Raising a 2-RDM bound without knowing the answer: 8 electrons in 6 orbitals of thionyl imide with its N–S bond stretched to 2.45 Å

Thionyl imide (HNOS, SMILES N=S=O), with its N–S bond stretched from 1.52 to 2.45 Å. It lies in the xy plane. Bond lengths in Å: S–O 1.44. We keep 8 electrons in 6 delocalized RHF/def2-SVP orbitals, named by their main parts, and freeze the other 24. Filled in the mean field: 1 = p(S) + p(O), 2 = πz(S–O), 3 = pz(N), 4 = p(S) − p(O). Empty: 5 = πz*(S–O), 6 = p(N).

H = Σ h_pq E_pq + ½ Σ (pq|rs)(E_pq E_rs − δ_qr E_ps), where E_pq = a_p†a_q + b_p†b_q, and a and b annihilate up and down electrons. Our bounds are for this finite model, defined by these rounded integrals, with h_pq = h_qp, (pq|rs) = (qp|rs) = (rs|pq) and all others zero. Repulsion integrals under 3 were replaced by their mean field. All energies are in millihartree.
h11 = −3322, h22 = −3222, h33 = −2242, h44 = −2722, h55 = −2816, h66 = −2318, h14 = 237, h16 = 37, h23 = 93, h25 = 302, h35 = −89, h46 = −73
(11|11) = 596, (11|22) = 511, (11|33) = 182, (11|44) = 412, (11|55) = 448, (11|66) = 208, (22|22) = 529, (22|33) = 182, (22|44) = 381, (22|55) = 468, (22|66) = 205, (33|33) = 644, (33|44) = 239, (33|55) = 200, (33|66) = 586, (44|44) = 412, (44|55) = 390, (44|66) = 277, (55|55) = 461, (55|66) = 226, (66|66) = 662
(12|12) = 23, (14|14) = 119, (15|15) = 15, (16|16) = 11, (23|23) = 7, (24|24) = 11, (25|25) = 148, (34|34) = 4, (35|35) = 11, (36|36) = 31, (45|45) = 17, (46|46) = 51, (56|56) = 4
(11|14) = −130, (11|16) = −15, (11|23) = −35, (11|25) = −121, (11|35) = 34, (11|46) = 67, (22|14) = −86, (22|16) = −6, (22|23) = −35, (22|25) = −100, (22|35) = 34, (22|46) = 59, (33|14) = 27, (33|16) = −19, (33|23) = 32, (33|25) = 13, (33|35) = −56, (33|46) = −102, (44|14) = 6, (44|16) = 11, (44|23) = −10, (44|35) = 15, (44|46) = 47, (55|14) = −38, (55|16) = 4, (55|23) = −23, (55|25) = −37, (55|35) = 28, (55|46) = 57, (66|14) = 35, (66|16) = −18, (66|23) = 28, (66|25) = 20, (66|35) = −46, (66|46) = −110
(12|15) = −9, (12|24) = −5, (12|45) = 15, (12|56) = 4, (14|16) = 29, (14|23) = 18, (14|25) = 108, (14|35) = −13, (14|46) = −5, (15|24) = 12, (15|26) = 4, (16|25) = 27, (16|46) = 11, (23|25) = 22, (23|35) = −7, (23|46) = −11, (24|26) = 3, (24|45) = 4, (25|35) = −14, (34|36) = −9, (35|46) = 18, (36|56) = −4, (45|56) = 5

We want a good lower bound on the energy E of the lowest singlet, and will compare with a trial state only at the end. The variational 2-RDM (two-electron reduced density matrix) lower bound, or bootstrap, is a semidefinite program. Its unknowns are the one- and two-body moments (expectation values), and it minimizes ⟨H⟩ under conditions that the true state meets. The moments that it finds, the minimizer, need not be those of any state. They can be taken real, and averaged over spin rotations and the changes of orbitals' signs that leave H unchanged. We start with the sum rules ⟨N⟩ = 8, ⟨E_pq N⟩ = 8⟨E_pq⟩ and ⟨S²⟩ = 0, and with ⟨O†O⟩ ≥ 0 for every O that removes two electrons (the P condition), adds two (Q) or moves one (G). At each step we try further conditions, going on to larger ones, up to a limit, if none gains much. We shortlist them by their results, and from that list keep the cheapest that gains at least three quarters as much as the best.

For orbital 1, say, α1 = a1†a1, β1 = b1†b1, α1′ = 1 − α1, n1 = E11, m1 = 2 − n1, q1 = n1 − 1, S1 is its spin, and z1, s1 and d1 project on zero, single and double occupation. Numbers are computed in floating point unless they are called proved. Proved bounds are rounded outwards. Unproved energies and gains can be off by 1 in their last digit, as we round them so that they add up. Working uses the printed numbers, an expectation value given without working uses the unrounded moments, and a 0 may be a small number rounded.

Step 1. P, Q and G give −13683.206. We show a few of the moments, rounded, in units of 10⁻⁴.
moment | meaning | minimizer
n6 | electrons in p(N) | 6855
m4 | holes in orbital 4 | 6443
q3 | excess electrons in pz(N) | 1522
m4n6 | holes in orbital 4 times electrons in p(N) | 6848
q3q5 | excess electrons in pz(N) times excess electrons in πz*(S–O) | −1461
q3n6 | excess electrons in pz(N) times electrons in p(N) | 491
S3·S5 | spin correlation of pz(N) and πz*(S–O) | −5821
S4·S6 | spin correlation of orbital 4 and p(N) | −4489
S5·S6 | spin correlation of πz*(S–O) and p(N) | −1218
E53E64 | electrons from pz(N) to πz*(S–O) and from orbital 4 to p(N) | −5716
E64 | an electron from orbital 4 to p(N) | −5395
E53 | an electron from pz(N) to πz*(S–O) | 3936

Erdahl's T1 condition is ⟨O†O + OO†⟩ ≥ 0 for any sum O of products of three annihilators. The three-body terms cancel. T2 is like T1, but for products of a creator followed by two annihilators. The negative eigenvalues of the whole T1 matrix, over spin orbitals, add up to −2426 in those units, with most weight on products of the orbitals 346 (13%), 356 (13%), 556 (8%) and 466 (7%). Those of T2 add up to −20298, led by 5†34 (4%), 5†46 (4%), 4†35 (4%) and 3†56 (4%).

To find the numbered tests, we scan thousands of simple inequalities at the minimizer, and pick a few that it breaks, favouring short ones with a large estimated gain.

(1) X = n6 − m4, the electrons in orbital 4 and p(N) less 2, takes integer values, so X² ≥ X.
⟨X⟩ = ⟨n6 − m4⟩ = 6855 − 6443 = 412
⟨X²⟩ = ⟨m4 + n6 + 2 z4 + 2 d6 − 2 m4n6⟩ = 6443 + 6855 + 2(147) + 2(196) − 2(6848) = 288
⟨½X(X − 1)⟩ = ½(288) − ½(412) = −62, which is impossible.

(2) W = 8 S4·S6 + 3 S3·S4 vanishes unless orbital 4 has an unpaired electron. If only orbital 6 has one too, W ≥ −6, and if only 3 has, W ≥ −9/4. If both have, W is 11/4 in the quartet and −25/4 or ¾ in the doublets. So W ≥ −(25/4) s4.
⟨(25/4) s4 + 8 S4·S6 + 3 S3·S4⟩ = (25/4)(6149) + 8(−4489) + 3(−1153) ≈ −940, which is impossible.

Braces limit O to some orbitals. Three sets in braces give the orbitals for each of O's three factors. Doublet or quartet limits O to that spin. We can ask that a few orbitals have a positive reduced density matrix, with only the electron numbers and spins that the other orbitals can complete. Its higher moments are new unknowns, shared with any other condition on those orbitals.
A condition's cost is its number of Lagrange multipliers: one for an equation or inequality, and r(r + 1)/2 for each spin block with r rows, which makes 2034 for P, Q and G. Its least eigenvalue is that of its matrix at the current minimizer, in the moments' units, with a row for each distinct product of operators. Its gain is the rise in the bound when we add it and solve again. A density matrix has a row for each allowed state. Higher moments are chosen to make the least eigenvalue as large as possible, even where kept conditions share them.
To search for good orbitals for a type of condition, we estimate the gains of many choices, solve with up to three of the most promising, and list the best. Other candidates may just take the orbitals of a numbered test. In all we solve with 17 conditions, and list 10.
condition | cost | least eigenvalue | gain
(2) alone | 1 | – | 0.169
(1) alone | 1 | – | 0.053
(1) for every choice of orbitals | 15 | – | 0.053
T1 on {6}{3,5,6}{4,5,6} | 61 | −189 | 0.410
density matrix of {3,4,6} | 91 | −25 | 1.247
density matrix of {4,5,6} | 91 | −21 | 0.664
quartet T2 on {2,4,5}†{3,5,6}{4,5,6} | 171 | −162 | 0.927
T1 on {3,4,5,6} | 220 | −241 | 1.380
density matrices of all pairs | 225 | −7.7 | 0.053
doublet T2 on {1,4,6}†{2,5}{3,5} | 231 | −223 | 0.925
We keep the density matrix of {3,4,6}, and the bound rises to −13681.959.

Step 2. From here on we mostly pick moments that have changed a lot, or that a test below depends on.
moment | meaning | last minimizer | minimizer
S3·S4 | spin correlation of pz(N) and orbital 4 | −1153 | −1414
S5·S6 | spin correlation of πz*(S–O) and p(N) | −1218 | −1494
E45E65 | electrons from πz*(S–O) to orbital 4 and from πz*(S–O) to p(N) | −266 | −370
E53E64 | electrons from pz(N) to πz*(S–O) and from orbital 4 to p(N) | −5716 | −6195
E54E43 | electrons from orbital 4 to πz*(S–O) and from pz(N) to orbital 4 | 631 | 825

The negative eigenvalues of T1 add up to −2540, led by 556 (13%), 334 (13%), 356 (9%) and 466 (6%). Those of T2 add up to −19875, led by 5†34 (6%), 3†56 (5%), 5†46 (4%) and 4†56 (3%).

(3) This tests the amplitude for moving an electron from orbital 4 to p(N) with the T2 operators u = b5†a4a6, v = b4†a5a6 and w = b6†a5a6, writing (u,v) for ⟨u†v + vu†⟩.
(u,u) = ⟨α4β5′α6 + α4′β5α6′⟩ = ⟨¼ m4 + ¼ n6 + ¼ m4q5 − ¼ m4n6 − ¼ q5n6 + ⅓ S4·S5 + ⅓ S4·S6 + ⅓ S5·S6⟩ = 1
(v,v) = ⟨β4′α5α6 + β4α5′α6′⟩ = ⟨½ − ¼ m4 − ½ q5 − ¼ n6 + ¼ m4q5 + ¼ m4n6 + ¼ q5n6 + ⅓ S4·S5 + ⅓ S4·S6 + ⅓ S5·S6⟩ = 2073
(w,w) = ⟨α5α6β6′ + α5′α6′β6⟩ = ⟨½ n6 − d6 + ⅔ S5·S6⟩ = 2271
(u,v) = ⟨−a5†b5†b4a4⟩ = ⟨−½ E54²⟩ = 96
(u,w) = ⟨−a4†b6†b5a5⟩ = ⟨−½ E45E65⟩ = 185
(v,w) = ⟨b6†b4 − b6†b4α5 − b6†b4α6⟩ = ⟨⅙ E64 − ½ E64n6 − ⅓ E64q5 − ⅙ E54E65⟩ = −1527
For O = 6u − v − w, (O,O) = 36(1) + 2073 + 2271 − 12(96) − 12(185) + 2(−1527) = −2046, which is impossible.

(4) This tests the amplitude for moving an electron from pz(N) to πz*(S–O) with the T2 operators u = E45a5, v = E45a3 and w = E63a3.
(u,u) = ⟨½ − ½ q5 − ½ s5 + ½ m4q5⟩ = 5000 − ½(−913) − ½(8209) + ½(−397) = 1153.5
(v,v) = ⟨½ − ½ q3 − ½ q5 + ½ q3m4 + ½ q3q5 + ½ m4q5 − 2 S4·S5⟩ = 5000 − ½(1435) − ½(−913) + ½(500) + ½(−1335) + ½(−397) − 2(1025) = 2073
(w,w) = ⟨½ + ½ q3 − ½ s3 − ½ q3n6⟩ = 5000 + ½(1435) − ½(8486) − ½(539) = 1205
(u,v) = ⟨−½ E53 + ½ E53n5 + ½ E53m4 − ½ E54E43⟩ = −½(3912) + ½(−432) + ½(2121) − ½(825) = −1524
(u,w) = 0
(v,w) = ⟨½ E63E54⟩ = ½(1873) = 936.5
For O = 5u + 4v − 3w, (O,O) = 25(1153.5) + 16(2073) + 9(1205) + 40(−1524) − 30(0) − 24(936.5) = −10585.5, which is impossible.

We solve with 14 conditions, and list 8.
condition | cost | least eigenvalue | gain
(4) alone | 1 | – | 0.143
(3) with any coefficients | 6 | −56 | 0.069
density matrix of {3,5,6} | 91 | −20 | 0.874
T1 on {3,5}{3,5}{1,4,5,6} | 111 | −267 | 0.700
T1 on {3,4,5,6} | 220 | −301 | 1.128
density matrices of all pairs | 225 | 0.12 | 0.000
doublet T2 on {3,5}†{4,5,6}{1,4,5,6} | 465 | −218 | 0.790
quartet T2 on {1,2,3,4,5}†{3,5,6}{4,5,6} | 465 | −289 | 1.172
We keep T1 on {3,4,5,6}, and the bound rises to −13680.831.

Step 3.
moment | meaning | last minimizer | minimizer
m4n6 | holes in orbital 4 times electrons in p(N) | 6682 | 6809
S3·S4 | spin correlation of pz(N) and orbital 4 | −1414 | −1700
S5·S6 | spin correlation of πz*(S–O) and p(N) | −1494 | −1824
E32 | an electron from πz(S–O) to pz(N) | −302 | −270
E64E35 | electrons from orbital 4 to p(N) and from πz*(S–O) to pz(N) | 821 | 200

The negative eigenvalues of T1 add up to −633, led by 334 (14%), 556 (13%), 346 (11%) and 466 (11%). Those of T2 add up to −9607, led by 5†34 (4%), 3†56 (4%), 5†46 (3%) and 5†33 (3%).

(5) This tests the amplitude for moving an electron from orbital 1 to orbital 4 with the T2 operators u = b2†a1a6, v = b5†a4a6 and w = b2†a4a6.
(u,u) = ⟨α1β2′α6 + α1′β2α6′⟩ = ⟨½ m1 − ¼ m1m2 − ¼ m1n6 + ¼ m2n6 + ⅓ S1·S2 + ⅓ S1·S6 + ⅓ S2·S6⟩ = 54
(v,v) = ⟨α4β5′α6 + α4′β5α6′⟩ = ⟨¼ m4 + ¼ n6 + ¼ m4q5 − ¼ m4n6 − ¼ q5n6 + ⅓ S4·S5 + ⅓ S4·S6 + ⅓ S5·S6⟩ = −6, which is already impossible
(w,w) = ⟨β2′α4α6 + β2α4′α6′⟩ = ⟨½ m4 − ¼ m2m4 + ¼ m2n6 − ¼ m4n6 + ⅓ S2·S4 + ⅓ S2·S6 + ⅓ S4·S6⟩ = 211
(u,v) = ⟨−a1†b5†b2a4⟩ = ⟨−⅙ E12E54 − ⅓ E52E14⟩ = −15
(u,w) = ⟨−a4†a1 + a4†a1β2′ + a4†a1α6⟩ = ⟨−½ E41 + ⅓ E41m2 + ⅙ E41n6 − ⅙ E42E21 − ⅙ E61E46⟩ = −127
(v,w) = ⟨b5†b2α4′ − b5†b2α6⟩ = ⟨⅓ E52m4 − ⅓ E52n6 − ⅙ E54E42 − ⅙ E62E56⟩ = −1
For O = 4u + 3v + 2w, (O,O) = 16(54) + 9(−6) + 4(211) + 24(−15) + 16(−127) + 12(−1) = −750, which is impossible.

We solve with 14 conditions, and list 7.
condition | cost | least eigenvalue | gain
(5) with any coefficients | 6 | −26 | 0.073
quartet T1 | 210 | 26 | 0.000
T1 on {1,3,4,6} | 220 | −48 | 0.090
doublet T2 on {1,4,6}†{3,5}{2,3,5} | 300 | −121 | 0.609
T2 on {1,4,6}†{3,5}{2,3,5} | 345 | −121 | 0.609
quartet T2 on {1,2,3,4,5}†{3,5,6}{4,5,6} | 465 | −72 | 0.318
density matrix of {3,4,5,6} | 507 | −9.4 | 2.269
We keep the density matrix of {3,4,5,6}, and the bound rises to −13678.562.

Step 4.
moment | meaning | last minimizer | minimizer
S1·S6 | spin correlation of orbital 1 and p(N) | −129 | −206
S2·S6 | spin correlation of πz(S–O) and p(N) | −59 | −94
S3·S4 | spin correlation of pz(N) and orbital 4 | −1700 | −1853
E32E64 | electrons from πz(S–O) to pz(N) and from orbital 4 to p(N) | 395 | 570
E64E35 | electrons from orbital 4 to p(N) and from πz*(S–O) to pz(N) | 200 | −477

The negative eigenvalues of T1 add up to −123, led by 346 (27%), 466 (16%), 356 (9%) and 334 (9%). Those of T2 add up to −3977, led by 2†16 (4%), 1†26 (3%), 5†34 (3%) and 2†13 (2%).

(6) This tests the amplitude for moving an electron from orbital 1 to orbital 4 with the T2 operators u = b2†a1a6, v = b2†a4a6 and w = b1†a1a3.
(u,u) = ⟨α1β2′α6 + α1′β2α6′⟩ = ⟨½ m1 − ¼ m1m2 − ¼ m1n6 + ¼ m2n6 + ⅓ S1·S2 + ⅓ S1·S6 + ⅓ S2·S6⟩ = 20
(v,v) = ⟨β2′α4α6 + β2α4′α6′⟩ = ⟨½ m4 − ¼ m2m4 + ¼ m2n6 − ¼ m4n6 + ⅓ S2·S4 + ⅓ S2·S6 + ⅓ S4·S6⟩ = 239
(w,w) = ⟨α1β1′α3 + α1′β1α3′⟩ = ⟨½ m1 − z1 + ⅔ S1·S3⟩ = 110
(u,v) = ⟨−a4†a1 + a4†a1β2′ + a4†a1α6⟩ = ⟨−½ E41 + ⅓ E41m2 + ⅙ E41n6 − ⅙ E42E21 − ⅙ E61E46⟩ = −99
(u,w) = ⟨−a6†b1†b2a3⟩ = ⟨−⅓ E12E63 − ⅙ E62E13⟩ = −24
(v,w) = 0
For O = 6u + 2v + w, (O,O) = 36(20) + 4(239) + 110 + 24(−99) + 12(−24) + 4(0) = −878, which is impossible.

T2′ extends T2 by letting each of its two squares add its own single annihilators, on any of the same orbitals, to O.
We solve with 21 conditions, and list 12.
condition | cost | least eigenvalue | gain
(6) alone | 1 | – | 0.046
quartet T1 | 210 | 51 | 0.000
density matrices of all pairs | 225 | 0.06 | 0.000
T2 on {1,4,6}†{2,3,5}{2,3,5} | 423 | −71 | 0.225
T1 on {1,3,4,5,6} | 875 | −14 | 0.027
T1 on {1,4,6}{3,4,6}{2,3,5,6} | 1126 | −20 | 0.037
doublet T2 on {1,3,4,6}†{3,5}{2,3,5,6} | 1176 | −70 | 0.252
all of T1 | 2695 | −27 | 0.086
quartet T2 on {1,3,4,5,6}†{1,3,4,5,6}{2,3,4,5,6} | 2850 | −53 | 0.489
T2′ on {1,2,4,6} | 2928 | −19 | 0.038
T2 on {1,2,3,4,5}†{1,4,6}{3,4,6} | 2950 | −43 | 0.284
doublet T2 on {1,3,4,5,6}†{3,4,5,6}{2,3,4,5,6} | 7260 | −75 | 0.522
We keep quartet T2 on {1,3,4,5,6}†{1,3,4,5,6}{2,3,4,5,6}, and the bound rises to −13678.073.

Step 5.
moment | meaning | last minimizer | minimizer
S2·S6 | spin correlation of πz(S–O) and p(N) | −94 | −75
S3·S4 | spin correlation of pz(N) and orbital 4 | −1853 | −1908
S5·S6 | spin correlation of πz*(S–O) and p(N) | −1860 | −1931
E52² | a pair from πz(S–O) to πz*(S–O) | −280 | −297
E23E64 | electrons from pz(N) to πz(S–O) and from orbital 4 to p(N) | −60 | 194

The negative eigenvalues of T1 add up to −83, led by 466 (27%), 346 (26%), 266 (14%) and 166 (6%). Those of T2 add up to −1387, led by 2†13 (4%), 1†25 (3%), 5†46 (3%) and 5†33 (3%).

We solve with 6 conditions, and list 5.
condition | cost | least eigenvalue | gain
density matrices of all pairs | 225 | 0.12 | 0.000
all of T1 | 2695 | −22 | 0.087
doublet T2 on {1,3,4,5,6}†{3,4,5,6}{2,3,4,5,6} | 7260 | −27 | 0.203
T2 on {1,2,3,4,5,6}†{2,3,5}{1,2,3,5,6} | 9486 | −37 | 0.202
doublet T2 on {1,2,3,4,5,6}†{2,3,4,5}{3,4,5,6} | 9591 | −33 | 0.381
We keep doublet T2 on {1,2,3,4,5,6}†{2,3,4,5}{3,4,5,6}, and the bound rises to −13677.692.

We stop here, as the conditions' gains have become small next to their total so far.

How much is still missing? The bound has risen by 5.514, while the sum of T2's negative eigenvalues, in units of 10⁻⁴, has gone from −20298 to −550. But that sum can't see what T2 itself misses, so a small one doesn't mean a small gap. To know, we need an upper bound.
A configuration lists the number of electrons in each orbital. The upper bound comes from a trial state, here the lowest singlet eigenvector, at −13675.622. Its main configurations, with their weights rounded down, are 221111 59.2%, 221210 23.5%, 222200 7.2%, 222101 3.5%, 111221 2.3%, 121211 0.79%. So the gap was 7.584 and is now 2.070, with 73% of it closed.

These five additions cost 13259. Leaving out each addition in turn would lose 0.000, 0.000, 1.096, 0.080 and 0.381. So T1 on {3,4,5,6}, for one, could now be dropped. For comparison, P, Q and G would leave 5.416 with all of T1 at a cost of 2695, or 1.590 with all of T2′ at a cost of 30201.

For the conditions that we kept, the Lagrange multipliers write H as a constant plus terms with nonnegative expectation values (a sum-of-squares certificate, too long to print). Rounding them and the trial state, checking in exact arithmetic and rounding the result outwards proves −13677.692 ≤ E ≤ −13675.622.
Evaluating the certificate in the trial state shows where the remaining gap is, rounded so as to add up: 0.260 in Q, 0.675 in G, 0.021 in the density matrix of {3,4,6}, 0.484 in the density matrix of {3,4,5,6}, 0.124 in quartet T2 on {1,3,4,5,6}†{1,3,4,5,6}{2,3,4,5,6} and 0.506 in doublet T2 on {1,2,3,4,5,6}†{2,3,4,5}{3,4,5,6}. The other conditions have under 0.001 each.